Intermediate Hamiltonians for the Morse potential

In the continuum in three dimensions, H = −∇² + V(r) (ħ = 1, mass ½), with V(r) = 80(5e^(−2r) − 2e^(−r)). Bound the lowest level E with ℓ = 0 and with ℓ = 1, by splitting off a solvable Coulomb Hamiltonian H₀ and projecting the rest on N functions. Errors, in brackets, are relative to the binding energy.

Bounds are rounded outwards (lower ones down, upper ones up), and the Sturmians' κ and Z in the safe direction. Errors come from the printed numbers.

Write H = H₀ + W with W > 0. By Cauchy–Schwarz, W ≥ Σ|i⟩(B⁻¹)ᵢⱼ⟨j| for any N functions, where Bᵢⱼ = ⟨i|1/W|j⟩. Bazley takes H₀'s lowest eigenstates, so the levels are bounded below by those of an N×N matrix, but capped at the first level of H₀ that is left out. Ritz's upper bound uses ⟨i|W|j⟩ in place of B⁻¹. Integrals and eigenvalues are enclosed in interval arithmetic, and errors are measured from the middle of a validated node count's interval. The tables give that matrix's lowest eigenvalue, the cap, and the resulting bounds.

For ℓ = 0, −12.25000 < E < −12.24999, and the next level is between −6.250 and −6.249. The base potential −31/r leaves W = 31/r − 160e^(−r) + 400e^(−2r). H₀'s levels begin −961/4, −961/16 and −961/36, and its first two reduced radial functions are r e^(−31r/2) and (1 − 31r/4)r e^(−31r/4). In the first, ⟨1/W⟩ ≈ 0.0019215598, whose inverse 520.411 replaces ⟨W⟩ ≈ 666.628. For N = 2, with normalized functions, B ≈ [[0.00192156, −0.000543179], [−0.000543179, 0.00706722]] and B⁻¹ ≈ [[531.968, 40.8865], [40.8865, 144.641]].
N | matrix's lowest | cap | lower | Ritz | lower, next level
1 | 280.2 | −961/16 | −60.1 (391%) | 427 (3590%) | −60.1 (862%)
2 | 76.80 | −961/36 | −26.7 (118%) | 102 (933%) | −26.7 (327%)
3 | −4.78 | −961/64 | −15.1 (23%) | 15.5 (227%) | −15.02 (140%)
4 | −13.063 | −9.61 | −13.07 (6.7%) | −10.8 (12%) | −9.61 (54%)
6 | −12.786 | −961/196 | −12.79 (4.4%) | −11.92 (2.7%) | −6.88 (10%)
The cap sets the lower bound on E at N = 1, 2 and 3.

The deeper base −39/r, tuned for N = 6, has the levels −380.25, −95.0625 and −42.25. In its lowest state, ⟨1/W⟩ ≈ 0.001377367, whose inverse 726.023 replaces ⟨W⟩ ≈ 956.475. For N = 2, with normalized functions, B ≈ [[0.001377367, −0.0003910284], [−0.0003910284, 0.004640367]] and B⁻¹ ≈ [[743.817, 62.6790], [62.6790, 220.782]].
N | matrix's lowest | cap | lower | Ritz | lower, next level
1 | 345.8 | −95.0625 | −95.1 (676%) | 577 (4810%) | −95.1 (1420%)
2 | 110.2 | −42.25 | −42.3 (245%) | 133 (1190%) | −42.3 (577%)
3 | 16.93 | −1521/64 | −23.8 (94%) | 35.6 (391%) | −23.8 (281%)
4 | −11.03 | −15.21 | −15.3 (25%) | −5.2 (58%) | −15.21 (143%)
6 | −12.2737 | −1521/196 | −12.274 (0.20%) | −12.222 (0.23%) | −7.77 (24%)
The cap sets the lower bound on E at N = 1, 2, 3 and 4.

Bound Coulomb states are not complete, but the Sturmians Sₙ, which are r e^(−κr) times Laguerre polynomials orthonormal in the weight 1/r, are. With a base −Z/r, they make H₀ + κ² diagonal, with entries 2κ(n + 1) − Z for n = 0, 1, …. Projecting W on Sₙ/r then proves E ≥ −κ² if that diagonal plus B⁻¹ is positive, and no omitted entry is negative. Any Z ≥ 29 keeps W positive, and Z is taken about as large as the omitted entries allow. The Ritz column uses its own κ, at which −κ² is its result. For N = 1, κ = 7.75 and Z = 31 give the entries −15.5 and 0, and B⁻¹ ≈ 48.4129 lifts the first to 33. For N = 2, κ = 5.17 and Z = 31 give the entries −20.66, −10.32 and 0.02. Then B ≈ [[0.0192966, 0.00168338], [0.00168338, 0.0213710]], and the sum [[31.5212, −4.11028], [−4.11028, 36.7961]] has determinant 1100.
N | κ | Z | lower | Sturmian Ritz | time
1 | 7.75 | 31 | −60.1 (391%) | none found | 80 ms
2 | 5.17 | 31 | −26.8 (119%) | −4.1 (67%) | 0.3 s
3 | 3.88 | 31 | −15.1 (23%) | −8.3 (32%) | 0.5 s
4 | 3.521 | 35.2 | −12.40 (1.2%) | −11.28 (7.9%) | 0.6 s
6 | 3.5013 | 49 | −12.2592 (0.075%) | −12.13 (0.98%) | 0.8 s
From below, six Sturmians beat the best result with six bound states.

For ℓ = 1, −11.56128 < E < −11.56127, and the next level is between −5.721 and −5.720. With the base −31/r, H₀'s levels begin −961/16, −961/36 and −961/64, and its first two reduced radial functions are r²e^(−31r/4) and (1 − 31r/12)r²e^(−31r/6). In the first, ⟨1/W⟩ ≈ 0.00571406, whose inverse 175.007 replaces ⟨W⟩ ≈ 221.114. For N = 2, with normalized functions, B ≈ [[0.00571406, −0.00327888], [−0.00327888, 0.0356932]] and B⁻¹ ≈ [[184.745, 16.9713], [16.9713, 29.5756]].
N | matrix's lowest | cap | lower | Ritz | lower, next level
1 | 114.9 | −961/36 | −26.7 (131%) | 162 (1500%) | −26.7 (367%)
2 | 0.56 | −961/64 | −15.1 (31%) | 25.8 (323%) | −15.02 (163%)
3 | −12.58 | −9.61 | −12.6 (9.0%) | −9.0 (22%) | −9.61 (68%)
4 | −12.345 | −961/144 | −12.35 (6.8%) | −10.91 (5.6%) | −6.68 (17%)
6 | −11.972 | −961/256 | −11.98 (3.6%) | −11.38 (1.6%) | −6.50 (14%)
The cap sets the lower bound on E at N = 1 and 2.

The deeper base −54/r, tuned for N = 6, has the levels −729/4, −81 and −729/16. In its lowest state, ⟨1/W⟩ ≈ 0.002311673, whose inverse 432.587 replaces ⟨W⟩ ≈ 510.929. For N = 2, with normalized functions, B ≈ [[0.00231167, −0.000775682], [−0.000775682, 0.00619908]] and B⁻¹ ≈ [[451.547, 56.5014], [56.5014, 168.384]].
N | matrix's lowest | cap | lower | Ritz | lower, next level
1 | 250.3 | −81 | −81.0 (601%) | 329 (2950%) | −81.0 (1320%)
2 | 71.26 | −729/16 | −45.6 (294%) | 94 (913%) | −45.6 (697%)
3 | 7.33 | −29.16 | −29.2 (153%) | 19.4 (268%) | −29.2 (410%)
4 | −10.06 | −81/4 | −20.3 (76%) | −7.3 (37%) | −20.3 (255%)
6 | −11.56335 | −729/64 | −11.5634 (0.018%) | −11.5553 (0.052%) | −11.40 (99%)
The cap sets the lower bound on E at N = 1, 2, 3 and 4.

With Sturmians, the entries are 2κ(n + 2) − Z. For N = 1, κ = 5.17 and Z = 31 give the entries −10.32 and 0.02, and B⁻¹ ≈ 54.3450 lifts the first to 44. For N = 2, κ = 3.88 and Z = 31 give the entries −15.48, −7.72 and 0.04. Then B ≈ [[0.0218316, −0.0103822], [−0.0103822, 0.0484769]], and the sum [[35.5194, 10.9224], [10.9224, 15.2476]] has determinant 420.
N | κ | Z | lower | Sturmian Ritz | time
1 | 5.17 | 31 | −26.8 (132%) | −2.6 (78%) | 60 ms
2 | 3.88 | 31 | −15.1 (31%) | −7.1 (39%) | 0.2 s
3 | 3.427 | 34.2 | −11.75 (1.6%) | −10.4 (10%) | 0.3 s
4 | 3.4079 | 40.8 | −11.614 (0.46%) | −11.37 (1.7%) | 0.4 s
6 | 3.40072 | 54 | −11.5649 (0.031%) | −11.530 (0.27%) | 0.6 s
From below, these Sturmians don't beat the best result with six bound states.